Gap of an XYZ ferromagnet at its factorizing field on the cubic lattice with a site on every edge

Spins ½ sit on the cubic lattice with a site on every edge (each corner site has 6 neighbours; each edge site has 2 neighbours). H sums a term h over the bonds: P + (1/2)Q, where P projects on |↑↑⟩ − 3|↓↓⟩ and Q on the singlet. Bound the least nonzero level Δ in the limit of large tori.

All bounds are rounded outwards (lower ones down, upper ones up). The percentage width comes from the printed bounds.

In Pauli matrices, h = 3/8 − (11/40)XX′ + (1/40)YY′ + (1/8)ZZ′ − (1/5)(Z + Z′). The two uniform products of |↑⟩ ± (√3/3)|↓⟩ have zero energy, and overlap by 1/2 per site.

Upper bounds. Call one ground state's spin 0 and the orthogonal spin 1. Then h gives 01 the energy 11/20 and 11 the energy 2/5, with amplitude 1/20 for 01 ↔ 10 and −√3/5 for 01 ↔ 11. Waves of a few flips become orthogonal to both ground states on large tori. One flip spread evenly over all sites costs 3 × 3/5 = 9/5. The normalized uniform waves of one flip on corner sites, one flip on edge sites and two on bonds have the matrix [[33/10,√3/10,−3√2/5], [√3/10,11/10,−√6/5], [−3√2/5,−√6/5,37/10]], whose lowest level gives Δ ≤ 1.02. The best one-flip Bloch wave found gives Δ ≤ 1.09. Bloch waves of all configurations within 1, 2, 3, 4 moves of one flip (10, 46, 206, 1184 per cell, 0.4 s) give 1.02, 0.995, 0.990, 0.989, and 93.4% of the best one's weight is on single flips.

Lower bounds come from H² ≥ γH. In H², products of disjoint bonds are ≥ 0, and adjacent ones obey {h,h′} ≥ −c(h + h′), with c set by the worse parity sector of three spins:
on ↑↑↑, ↓↓↑, ↓↑↓, ↑↓↓: h + h′ = [[4,−6,0,−6], [−6,23,−5,0], [0,−5,10,−5], [−6,0,−5,23]]/20, {h,h′} = [[8,−42,60,−42], [−42,180,−115,61], [60,−115,50,−115], [−42,61,−115,180]]/400, c = (−7 + 3√41)/40 ≤ 0.306
Also (1/2)h ≤ h² ≤ h. So each bond is left with γ = 1/2 − 6 × 0.306 ≈ −1.3, which proves nothing.

Knabe's argument squares the star of bonds at each site, which counts each adjacent pair once and each h² twice. The star of 6 at corner sites has gap ≥ 0.462 and the star of 2 at edge sites has gap 7/20. Then each bond is left with γ = 0.462 + 0.35 − 1 ≈ −0.19, which proves nothing.
The octagons of bonds have gap ≥ 0.357. Square each instead, with weight 1/4 so that no product is overcounted, correct the count of h², and pay c for the adjacent pairs left over. Then each bond is left with γ = 1 × 0.357 − 4 × 0.306 ≈ −0.87, which proves nothing.

A semidefinite program instead splits H² − γH, sharing out its nearby products and each P and Q among clusters so that every cluster's operator is ≥ 0:
clusters added | shapes so far | unknown weights | Δ ≥ | seconds
three connected sites | 2 | 4 | fails (≈ −1.1) | 0.02
a site with its neighbours and all their mutual bonds | 3 | 7 | 0.160 | 0.1
loops of 8 sites | 4 | 15 | 0.464 | 0.9
all connected sets of 4 | 6 | 27 | 0.464 | 0.9
all connected sets of 5 | 12 | 72 | 0.602 | 1
Without the products of disjoint bonds, the last row would give 0.161.

So 0.602 ≤ Δ ≤ 0.989, a width of 39% of the upper bound.